The curvature of the energy in N for the Bose–Hubbard model on the complete bipartite graph of 2 + 4 sites

The bonds ⟨ij⟩ are 1–3, 1–4, 1–5, 1–6, 2–3, 2–4, 2–5, 2–6. N bosons have H = −Σ t(bᵢ†bⱼ + bⱼ†bᵢ) + Σ U nᵢ(nᵢ − 1)/2. With E(N) the lowest eigenvalue, is G = E(N + 1) + E(N − 1) − 2E(N) positive?
  (a) N = 2; t = 1; U = 2
  (b) N = 2; t = 1; U = −2

Bounds are rounded outwards (lower ones down, upper ones up). Percentages come from the rounded numbers as printed.

(a) Take N = 1. Use the symmetric wavefunction ψ of the N positions, labelled by the sites' occupations. A hop from a site with n bosons then carries a factor n. No off-diagonal element is positive, so by Perron–Frobenius some ground state is nonnegative and has every symmetry. Up to the site permutations (3 4 5 6), (1 2) and (3 4), the amplitudes (with their weights) are ψ₁ on 100000 (2), ψ₂ on 001000 (4). The weight w counts the configurations that share an amplitude, times N!/Π nᵢ!. H is symmetric for the squared norm Σ wψ², and ⟨H⟩ = Σ wψ(Hψ)/Σ wψ². On the amplitudes, H acts as
  (Hψ)₁ = −4ψ₂
  (Hψ)₂ = −2ψ₁
For any positive ψ, the lowest level is a weighted average of the entry-by-entry ratios Hψ/ψ, as the overlap of ψ with that nonnegative ground state shows. So the least ratio is a lower bound (Barta), while ⟨H⟩ is an upper bound. ψ = (17, 12) gives Hψ = (−48, −34), with ratios of about −2.82, −2.83. The least gives E(1) ≥ −17/6 ≥ −2.8334, and ⟨H⟩ = (−1632 − 1632)/(578 + 576) = −1632/577 ≤ −2.8284.

Take N = 2. The amplitudes (with their weights) are ψ₁ on 200000 (2), ψ₂ on 110000 (2), ψ₃ on 101000 (16), ψ₄ on 002000 (4), ψ₅ on 001100 (12). Now
  (Hψ)₁ = 2ψ₁ − 8ψ₃
  (Hψ)₂ = −8ψ₃
  (Hψ)₃ = −ψ₁ − ψ₂ − ψ₄ − 3ψ₅
  (Hψ)₄ = −4ψ₃ + 2ψ₄
  (Hψ)₅ = −4ψ₃
ψ = (26, 36, 24, 13, 18) gives Hψ = (−140, −192, −129, −70, −96), with ratios of about −5.38, −5.33, −5.375, −5.38, −5.33. The least gives E(2) ≥ −70/13 ≥ −5.3847, and ⟨H⟩ = (−7280 − 13824 − 49536 − 3640 − 20736)/(1352 + 2592 + 9216 + 676 + 3888) = −7918/1477 ≤ −5.3608.

Take N = 3. The amplitudes (with their weights) are ψ₁ on 300000 (2), ψ₂ on 210000 (6), ψ₃ on 201000 (24), ψ₄ on 111000 (24), ψ₅ on 102000 (24), ψ₆ on 101100 (72), ψ₇ on 003000 (4), ψ₈ on 002100 (36), ψ₉ on 001110 (24). Now
  (Hψ)₁ = 6ψ₁ − 12ψ₃
  (Hψ)₂ = 2ψ₂ − 4ψ₃ − 8ψ₄
  (Hψ)₃ = −ψ₁ − ψ₂ + 2ψ₃ − 2ψ₅ − 6ψ₆
  (Hψ)₄ = −2ψ₂ − 2ψ₅ − 6ψ₆
  (Hψ)₅ = −2ψ₃ − 2ψ₄ + 2ψ₅ − ψ₇ − 3ψ₈
  (Hψ)₆ = −2ψ₃ − 2ψ₄ − 2ψ₈ − 2ψ₉
  (Hψ)₇ = −6ψ₅ + 6ψ₇
  (Hψ)₈ = −2ψ₅ − 4ψ₆ + 2ψ₈
  (Hψ)₉ = −6ψ₆
ψ = (22, 39, 25, 34, 18, 24, 8, 14, 19) gives Hψ = (−168, −294, −191, −258, −132, −184, −60, −104, −144), with ratios of about −7.64, −7.54, −7.64, −7.59, −7.33, −7.67, −7.5, −7.43, −7.58. The least gives E(3) ≥ −23/3 ≥ −7.6667, and ⟨H⟩ = (−7392 − 68796 − 114600 − 210528 − 57024 − 317952 − 1920 − 52416 − 65664)/(968 + 9126 + 15000 + 27744 + 7776 + 41472 + 256 + 7056 + 8664) ≤ −7.5917.

Hence G ≥ −7.6667 − 2.8334 − 2·(−5.3608) = 0.2215 and G ≤ −7.5917 − 2.8284 − 2·(−5.3847) = 0.3493, a range of 42% of the uncertified numerical value 0.301. So G > 0, and at any chemical potential μ strictly between −2.5274 and −2.3059, E − μN is lower at N = 2 than at 1 or 3.

(b) Take N = 1. Up to the site permutations (3 4 5 6), (1 2) and (3 4), the amplitudes (with their weights) are ψ₁ on 100000 (2), ψ₂ on 001000 (4). Now
  (Hψ)₁ = −4ψ₂
  (Hψ)₂ = −2ψ₁
ψ = (17, 12) gives Hψ = (−48, −34), with ratios of about −2.82, −2.83. The least gives E(1) ≥ −17/6 ≥ −2.8334, and ⟨H⟩ = (−1632 − 1632)/(578 + 576) = −1632/577 ≤ −2.8284.

Take N = 2. The amplitudes (with their weights) are ψ₁ on 200000 (2), ψ₂ on 110000 (2), ψ₃ on 101000 (16), ψ₄ on 002000 (4), ψ₅ on 001100 (12). Now
  (Hψ)₁ = −2ψ₁ − 8ψ₃
  (Hψ)₂ = −8ψ₃
  (Hψ)₃ = −ψ₁ − ψ₂ − ψ₄ − 3ψ₅
  (Hψ)₄ = −4ψ₃ − 2ψ₄
  (Hψ)₅ = −4ψ₃
ψ = (33, 22, 17, 17, 11) gives Hψ = (−202, −136, −105, −102, −68), with ratios of about −6.12, −6.18, −6.18, −6, −6.18. The least gives E(2) ≥ −68/11 ≥ −6.1819, and ⟨H⟩ = (−13332 − 5984 − 28560 − 6936 − 8976)/(2178 + 968 + 4624 + 1156 + 1452) ≤ −6.1464.

Take N = 3. The amplitudes (with their weights) are ψ₁ on 300000 (2), ψ₂ on 210000 (6), ψ₃ on 201000 (24), ψ₄ on 111000 (24), ψ₅ on 102000 (24), ψ₆ on 101100 (72), ψ₇ on 003000 (4), ψ₈ on 002100 (36), ψ₉ on 001110 (24). Now
  (Hψ)₁ = −6ψ₁ − 12ψ₃
  (Hψ)₂ = −2ψ₂ − 4ψ₃ − 8ψ₄
  (Hψ)₃ = −ψ₁ − ψ₂ − 2ψ₃ − 2ψ₅ − 6ψ₆
  (Hψ)₄ = −2ψ₂ − 2ψ₅ − 6ψ₆
  (Hψ)₅ = −2ψ₃ − 2ψ₄ − 2ψ₅ − ψ₇ − 3ψ₈
  (Hψ)₆ = −2ψ₃ − 2ψ₄ − 2ψ₈ − 2ψ₉
  (Hψ)₇ = −6ψ₅ − 6ψ₇
  (Hψ)₈ = −2ψ₅ − 4ψ₆ − 2ψ₈
  (Hψ)₉ = −6ψ₆
ψ = (36, 14, 13, 8, 9, 6, 13, 6, 4) gives Hψ = (−372, −144, −130, −82, −91, −62, −132, −54, −36), with ratios of about −10.33, −10.29, −10, −10.25, −10.11, −10.33, −10.15, −9, −9. The least gives E(3) ≥ −31/3 ≥ −10.3334, and ⟨H⟩ = (−26784 − 12096 − 40560 − 15744 − 19656 − 26784 − 6864 − 11664 − 3456)/(2592 + 1176 + 4056 + 1536 + 1944 + 2592 + 676 + 1296 + 384) = −2406/239 ≤ −10.0669.

Hence G ≥ −10.3334 − 2.8334 − 2·(−6.1464) = −0.874 and G ≤ −10.0669 − 2.8284 − 2·(−6.1819) = −0.5315, a range of 55% of the numerical value −0.620. So G < 0, and N = 2 minimizes E − μN at no chemical potential μ.